Weighted Anderson clusters for a spin-½ Heisenberg strip with three sites, one triangle and one square per cell

Each cell n ∈ ℤ has spins aₙ, bₙ and cₙ of length ½ (ħ = 1), and

H = Σₙ [aₙ·bₙ + aₙ·cₙ + bₙ·cₙ + aₙ·aₙ₊₁ + bₙ·bₙ₊₁].

Bound the ground-state energy per cell, e, by sharing each coupling among its copies in a finite cluster, equally and then optimally.

Gaps come from the printed, rounded bounds.

If the translates of K add up to H, then e is at least K's lowest level. All bounds are verified and rounded outwards. On the consecutive sites a₁, b₁, c₁, a₂, b₂ (written a₁…b₂), equal shares give

K = (1/2) (a₁·b₁ + a₂·b₂) + a₁·c₁ + b₁·c₁ + a₁·a₂ + b₁·b₂.

The sectors of K begin at −(3 + 2√5)/4 ≈ −1.86803 for total spin ½ (5 multiplets), −0.559 for 3/2 (4) and 1.25 for 5/2 (1). So e ≥ −1.869.

On a₁…a₃, equal shares give

K = (1/2) (a₁·b₁ + a₂·b₂ + a₁·c₁ + a₂·c₂ + b₁·c₁ + b₂·c₂ + a₁·a₂ + a₂·a₃) + b₁·b₂.

The sectors of K begin at −1.7241 for total spin ½ (14 multiplets), −1.435 for 3/2 (14), −0.396 for 5/2 (6) and 1.25 for 7/2 (1). So e ≥ −1.725.

The lowest multiplet has ⟨a₁·b₁⟩ = −0.013 and ⟨a₂·b₂⟩ = −0.045; ⟨a₁·c₁⟩ = −0.63 and ⟨a₂·c₂⟩ = −0.36; ⟨b₁·c₁⟩ = −0.06 and ⟨b₂·c₂⟩ = −0.13; ⟨a₁·a₂⟩ = −0.30 and ⟨a₂·a₃⟩ = −0.50. To first order, moving part of a positive coupling to a copy with a higher mean raises the level, though the joint optimum need not follow this for every copy. Optimizing and rounding gives

K = 0.4 a₁·b₁ + 0.6 a₂·b₂ + 0.2 a₁·c₁ + 0.8 a₂·c₂ + 0.4 b₁·c₁ + 0.6 b₂·c₂ + 0.5 a₁·a₂ + 0.5 a₂·a₃ + b₁·b₂.

The sectors of K begin at −1.6885 for total spin ½, −1.580 for 3/2, −0.453 for 5/2 and 1.25 for 7/2. So e ≥ −1.689.

Matrix-product states of bond dimension χ give e ≤ −1.142 (χ = 2), −1.339 (χ = 4), −1.371 (χ = 8), −1.384 (χ = 16), −1.387 (χ = 32) and −1.388 (χ = 48). For 12 of the 26 clusters tried, picked by their results, the table has the lower bound with equal shares, that level's total spin, and the bound with optimized shares. A gap is the distance to −1.388 as a fraction of |e| ≈ 1.388.

cluster | spins | states | equal shares | total spin | gap | optimized | gap | time
a₁…b₂ | 5 | 32 | −1.869 | ½ | 35% | −1.869 | 35% | 0.01 s
a₁…c₂ | 6 | 64 | −1.869 | 0 | 35% | −1.869 | 35% | 0.02 s
a₁…a₃ | 7 | 128 | −1.725 | ½ | 24% | −1.689 | 22% | 0.05 s
a₁…b₃ | 8 | 256 | −1.629 | 0 | 17% | −1.486 | 7.1% | 0.08 s
a₁…c₃ | 9 | 512 | −1.529 | ½ | 10% | −1.480 | 6.6% | 0.1 s
a₁…a₄ | 10 | 1024 | −1.566 | 0 | 13% | −1.472 | 6.1% | 0.2 s
a₁…b₄ | 11 | 2048 | −1.560 | ½ | 12% | −1.464 | 5.5% | 0.3 s
b₁…c₄ | 11 | 2048 | −1.577 | ½ | 14% | −1.471 | 6.0% | 0.4 s
c₁…a₅ | 11 | 2048 | −1.566 | ½ | 13% | −1.472 | 6.1% | 0.4 s
a₁…c₄ | 12 | 4096 | −1.535 | 0 | 11% | −1.464 | 5.5% | 1 s
a₁…a₅ | 13 | 8192 | −1.507 | ½ | 8.6% | −1.445 | 4.1% | 1 s
a₁…b₅ | 14 | 16384 | −1.528 | 0 | 10% | −1.423 | 2.5% | 3 s

So −1.423 ≤ e ≤ −1.388. The lower bound comes from the row a₁…b₅, by a separate certificate that is not printed. Optimized, a₁…b₃ already beats the −1.507 of 13 spins with equal shares.

On a₁…b₅, the rounded shares below, listed from left to right, prove e ≥ −1.424. This cluster's −1.423 in the table above uses the shares before rounding. At the optimum, some state of the lowest level gives all copies of a term one mean. The means are uncertified.

term | copies' means at equal shares | new shares | common mean at the optimum | trial state
aₙ·bₙ | 0.09, 0.07, −0.01, 0.01, −0.64 | 0.06, 0.27, 0.38, 0.27, 0.02 | 0.007 | 0.032
aₙ·cₙ | −0.40, −0.37, −0.33, −0.34 | 0.03, 0.3, 0.39, 0.28 | −0.332 | −0.348
bₙ·cₙ | −0.40, −0.37, −0.33, −0.34 | 0.03, 0.3, 0.39, 0.28 | −0.333 | −0.348
aₙ·aₙ₊₁ | −0.50, −0.24, −0.47, −0.21 | 0.16, 0.35, 0.34, 0.15 | −0.383 | −0.362
bₙ·bₙ₊₁ | −0.50, −0.24, −0.47, −0.21 | 0.16, 0.35, 0.34, 0.15 | −0.383 | −0.362

Periodic rings have the uncertified energies per cell −1.1889 for 3 cells (above [−1.423, −1.388]), −1.4568 for 4 (below) and −1.3197 for 5 (above).

With coupling J on bₙ·bₙ₊₁, the cluster a₁…a₃ has these rounded best shares. The upper bounds use χ ≤ 16.

J | equal-share bound | shares of aₙ·bₙ | aₙ·cₙ | bₙ·cₙ | aₙ·aₙ₊₁ | e ≥ | e ≤
0.25 | −1.280 | 0.2, 0.8 | 0.2, 0.8 | 0.3, 0.7 | 0.5, 0.5 | −1.277 | −1.202
0.5 | −1.393 | 0.3, 0.7 | 0.2, 0.8 | 0.3, 0.7 | 0.5, 0.5 | −1.373 | −1.238
1.5 | −2.085 | 0.5, 0.5 | 0.25, 0.75 | 0.5, 0.5 | 0.5, 0.5 | −2.048 | −1.577
2 | −2.452 | 0.5, 0.5 | 0.25, 0.75 | 0.5, 0.5 | 0.5, 0.5 | −2.415 | −1.785